Grand potential of free fermions on the fluorite net with two types of bond at T = 1

The infinite fluorite net has sites A, B and C in each cell (r₁,r₂,r₃). With a bare letter meaning cell 0, the bonds of type 1 are the translates of A–B, A–B(−1,0,0), A–B(0,−1,0), B–C, B–C(−1,0,0) and B–C(0,−1,0); those of type 2 are the translates of A–B(0,0,−1) and B–C(0,0,−1). Spinless fermions hop with the one-particle matrix h, whose elements are −3 on type 1 and −1 on type 2, at zero chemical potential. With Boltzmann's constant 1, bound W = −T ln 2 − Ω, where Ω is the grand potential per site.

Bounds are rounded outwards (lower ones down, upper ones up), and the gaps between them come from the printed numbers. The factor by which the site weights grow is rounded up to a multiple of 1/2.

Over h's eigenvalues ε, Ω = ⟨ε⟩/2 − T⟨ln 2cosh(ε/2T)⟩. So W is the mean of g(x) = ln cosh((1/2)√x) over the spectrum of x = h². As a sum of T ln(1 + x/ν²) over Matsubara frequencies ν, g has derivatives of alternating sign. The absolute entries of h map the site weights (5, 7, 5) to (70, 100, 70), at most 29/2 times as much, so x ≤ 841/4.

Summing the squares in a row of hᵏ gives the diagonal of h²ᵏ.
At A and C, h²: 3×3² + 1² = 28; h⁴: 28² + 3×18² + 9×9² + 3×6² + 6×3² + 1² = 2648; h⁶: 3×282² + 110² + 3×108² + 6×54² + 9×36² + 3×18² + 3×6² = 315904.
At B, h²: 6×3² + 2×1² = 56; h⁴: 56² + 6×18² + 6×6² = 5296; h⁶: 6×282² + 2×110² + 6×108² + 12×54² + 18×36² + 6×18² + 6×6² = 631808; h⁸: 5296² + 6×2736² + 6×1104² + 6×648² + 6×432² + 6×324² + 12×216² + 6×72² + 6×36² = 85142464.

For k = 0, 1, …, the moments mₖ = ⟨xᵏ⟩ begin 1, 112/3, 10592/3, 1263616/3, 170284928/3, 24734006272/3. The means of (841/4 − x)xᵏ begin 2075/12, 12956/3, 963352/3, 95390336/3, 11068399840/3.

A Gauss, Radau or Lobatto rule replaces the spectrum by a few weighted nodes with the same moments up to order K, fixing none, one or both ends of x's range as nodes. The others are the roots of a polynomial that is orthogonal under the weight which vanishes at those ends. The rule integrates a Hermite interpolant of g, whose remainder has one sign, so rules with a node at 0 give lower bounds and the others upper bounds.
K = 1: Lobatto gives 0.8224 g(0) + (448/2523) g(841/4), so W ≥ 1.164.
   Gauss gives g(112/3), so W ≤ 2.365.
K = 2: Radau gives (601/993) g(0) + (392/993) g(662/7), so W ≥ 1.645.
   Radau gives 0.93330 g(24.975) + 0.06670 g(841/4) ≈ 1.6915 + 0.4373, so W ≤ 2.129.
K = 3: Lobatto gives 0.5462 g(0) + 0.4274 g(74.36) + 0.02641 g(841/4) ≈ 0 + 1.5466 + 0.1732, so W ≥ 1.719.
   Gauss, from the roots of 601x² − 81392x + 916704, gives 0.77461 g(12.398) + 0.22539 g(123.03) ≈ 0.8494 + 1.0938, so W ≤ 1.944.
K = 4: Radau, from the roots of 1061x² − 205718x + 7484540, gives 0.4744 g(0) + 0.4035 g(48.53) + 0.1221 g(145.4) ≈ 0 + 1.1262 + 0.6515, so W ≥ 1.777.
   Radau, from the roots of x² − 111.493x + 927.532, gives 0.71292 g(9.0545) + 0.27344 g(102.44) + 0.01364 g(841/4) ≈ 0.6128 + 1.1943 + 0.0894, so W ≤ 1.897.

Gaps are relative to the last row's midpoint, W ≈ 1.81, and some odd K are skipped.
K | W ≥ | W ≤ | gap/W
5 | 1.792 | 1.855 | 3.5%
6 | 1.804 | 1.840 | 2.0%
7 | 1.808 | 1.827 | 1.0%
8 | 1.811 | 1.822 | 0.61%
10 | 1.8134 | 1.8168 | 0.19%
12 | 1.8140 | 1.8152 | 0.066%
14 | 1.81428 | 1.81464 | 0.020%
These rules and 14 exact moments took 0.3 s. The high-temperature series begins 14/3 − 331/18 + 19744/135 − 22615967/15120 ≈ −1363, with growing terms. Over a range of T, K = 8 gives:
T | W ≥ | W ≤
4 | 0.968586 | 0.968588
2 | 1.44468 | 1.44503
1 | 1.811 | 1.822
1/2 | 2.021 | 2.075
1/4 | 2.127 | 2.235

Now reverse the hopping's sign on the A–B(−1,0,0) and A–B(0,0,−1) bonds.
At A and C, h²: 3×3² + 1² = 28; h⁴: 28² + 18² + 9×9² + 6² + 6×3² + 1² = 1928; h⁶: 2×222² + 174² + 74² + 4×54² + 7×18² + 6² = 148288.
At B, h²: 6×3² + 2×1² = 56; h⁴: 56² + 2×18² + 2×6² = 3856; h⁶: 4×222² + 2×174² + 2×74² + 8×54² + 14×18² + 2×6² = 296576.
The moments become 1, 112/3, 7712/3, 593152/3, 48599168/3, 4144172032/3, …, first differing at m₂. With the same K for both models, it takes K = 4 to prove that this lowers Ω, by W ≥ 1.942 against the old bound, W ≤ 1.897.